The curvature of the energy in N for hard-core bosons on a graph of five sites and seven bonds

The bonds ⟨ij⟩ are 1–2, 1–3, 1–4, 2–5, 3–4, 3–5, 4–5. N bosons, at most one to a site, have H = Σ [V nᵢnⱼ − t(bᵢ†bⱼ + bⱼ†bᵢ)]. With E(N) the lowest eigenvalue, is G = E(N + 1) + E(N − 1) − 2E(N) positive?
  (a) N = 3; t = 1; V = 6
  (b) N = 3; t = 3 on 3–4 and 1 elsewhere; V = −4 on 3–4, 6 on 1–2, 2–5 and 3 elsewhere

Bounds are rounded outwards (lower ones down, upper ones up). Percentages come from the rounded numbers as printed.

(a) Take N = 2. No off-diagonal element is positive, so by Perron–Frobenius some ground state is nonnegative and has every symmetry. Up to the site permutations (1 5) and (3 4), the amplitudes (with their weights) are ψ₁ on 11000 (2), ψ₂ on 10100 (4), ψ₃ on 10001 (1), ψ₄ on 01100 (2), ψ₅ on 00110 (1). The weight w counts the configurations that share an amplitude. H is symmetric for the squared norm Σ wψ², and ⟨H⟩ = Σ wψ(Hψ)/Σ wψ². On the amplitudes, H acts as
  (Hψ)₁ = 6ψ₁ − ψ₃ − 2ψ₄
  (Hψ)₂ = 5ψ₂ − ψ₃ − ψ₄ − ψ₅
  (Hψ)₃ = −2ψ₁ − 4ψ₂
  (Hψ)₄ = −2ψ₁ − 2ψ₂ − ψ₄
  (Hψ)₅ = −4ψ₂ + 6ψ₅
For any positive ψ, the lowest level is a weighted average of the entry-by-entry ratios Hψ/ψ, as the overlap of ψ with that nonnegative ground state shows. So the least ratio is a lower bound (Barta), while ⟨H⟩ is an upper bound. ψ = (10, 8, 24, 29, 4) gives Hψ = (−22, −17, −52, −65, −8), with ratios of about −2.2, −2.125, −2.17, −2.24, −2. The least gives E(2) ≥ −65/29 ≥ −2.2414, and ⟨H⟩ = (−440 − 544 − 1248 − 3770 − 32)/(200 + 256 + 576 + 1682 + 16) = −431/195 ≤ −2.2102.

Take N = 3. The amplitudes (with their weights) are ψ₁ on 11100 (4), ψ₂ on 11001 (1), ψ₃ on 10110 (2), ψ₄ on 10101 (2), ψ₅ on 01110 (1). Now
  (Hψ)₁ = 11ψ₁ − ψ₂ − ψ₄ − ψ₅
  (Hψ)₂ = −4ψ₁ + 12ψ₂
  (Hψ)₃ = 18ψ₃ − 2ψ₄ − ψ₅
  (Hψ)₄ = −2ψ₁ − 2ψ₃ + 11ψ₄
  (Hψ)₅ = −4ψ₁ − 2ψ₃ + 6ψ₅
ψ = (8, 5, 4, 4, 39) gives Hψ = (40, 28, 25, 20, 194), with ratios of about 5, 5.6, 6.25, 5, 4.97. The least gives E(3) ≥ 194/39 ≥ 4.9743, and ⟨H⟩ = (1280 + 140 + 200 + 160 + 7566)/(256 + 25 + 32 + 32 + 1521) = 4673/933 ≤ 5.0086.

Take N = 4. The amplitudes (with their weights) are ψ₁ on 11110 (2), ψ₂ on 11101 (2), ψ₃ on 10111 (1). Now
  (Hψ)₁ = 24ψ₁ − 2ψ₂ − ψ₃
  (Hψ)₂ = −2ψ₁ + 23ψ₂
  (Hψ)₃ = −2ψ₁ + 30ψ₃
ψ = (29, 35, 7) gives Hψ = (619, 747, 152), with ratios of about 21.34, 21.34, 21.71. The least gives E(4) ≥ 747/35 ≥ 21.3428, and ⟨H⟩ = (35902 + 52290 + 1064)/(1682 + 2450 + 49) ≤ 21.3481.

Hence G ≥ 21.3428 − 2.2414 − 2·5.0086 = 9.0842 and G ≤ 21.3481 − 2.2102 − 2·4.9743 = 9.1893, a range of 1.2% of the uncertified numerical value 9.125. So G > 0, and at any chemical potential μ strictly between 7.25 and 16.3342, E − μN is lower at N = 3 than at 2 or 4.

(b) Take N = 2. Up to the site permutations (1 5) and (3 4), the amplitudes (with their weights) are ψ₁ on 11000 (2), ψ₂ on 10100 (4), ψ₃ on 10001 (1), ψ₄ on 01100 (2), ψ₅ on 00110 (1). Now
  (Hψ)₁ = 6ψ₁ − ψ₃ − 2ψ₄
  (Hψ)₂ = −ψ₃ − ψ₄ − ψ₅
  (Hψ)₃ = −2ψ₁ − 4ψ₂
  (Hψ)₄ = −2ψ₁ − 2ψ₂ − 3ψ₄
  (Hψ)₅ = −4ψ₂ − 4ψ₅
ψ = (3, 9, 8, 11, 28) gives Hψ = (−12, −47, −42, −57, −148), with ratios of about −4, −5.22, −5.25, −5.18, −5.29. The least gives E(2) ≥ −37/7 ≥ −5.2858, and ⟨H⟩ = (−72 − 1692 − 336 − 1254 − 4144)/(18 + 324 + 64 + 242 + 784) = −3749/716 ≤ −5.2360.

Take N = 3. The amplitudes (with their weights) are ψ₁ on 11100 (4), ψ₂ on 11001 (1), ψ₃ on 10110 (2), ψ₄ on 10101 (2), ψ₅ on 01110 (1). Now
  (Hψ)₁ = 6ψ₁ − ψ₂ − ψ₄ − ψ₅
  (Hψ)₂ = −4ψ₁ + 12ψ₂
  (Hψ)₃ = 2ψ₃ − 2ψ₄ − ψ₅
  (Hψ)₄ = −2ψ₁ − 2ψ₃ + 3ψ₄
  (Hψ)₅ = −4ψ₁ − 2ψ₃ − 4ψ₅
ψ = (4, 1, 7, 3, 39) gives Hψ = (−19, −4, −31, −13, −186), with ratios of about −4.75, −4, −4.43, −4.33, −4.77. The least gives E(3) ≥ −62/13 ≥ −4.7693, and ⟨H⟩ = (−304 − 4 − 434 − 78 − 7254)/(64 + 1 + 98 + 18 + 1521) = −4037/851 ≤ −4.7438.

Take N = 4. The amplitudes (with their weights) are ψ₁ on 11110 (2), ψ₂ on 11101 (2), ψ₃ on 10111 (1). Now
  (Hψ)₁ = 8ψ₁ − 2ψ₂ − ψ₃
  (Hψ)₂ = −2ψ₁ + 15ψ₂
  (Hψ)₃ = −2ψ₁ + 8ψ₃
ψ = (30, 7, 36) gives Hψ = (190, 45, 228), with ratios of about 6.33, 6.43, 6.33. The least gives E(4) ≥ 19/3 ≥ 6.3333, and ⟨H⟩ = (11400 + 630 + 8208)/(1800 + 98 + 1296) ≤ 6.3363.

Hence G ≥ 6.3333 − 5.2858 − 2·(−4.7438) = 10.5351 and G ≤ 6.3363 − 5.236 − 2·(−4.7693) = 10.6389, a range of 0.98% of the numerical value 10.587. So G > 0, and at any chemical potential μ strictly between 0.542 and 11.0771, E − μN is lower at N = 3 than at 2 or 4.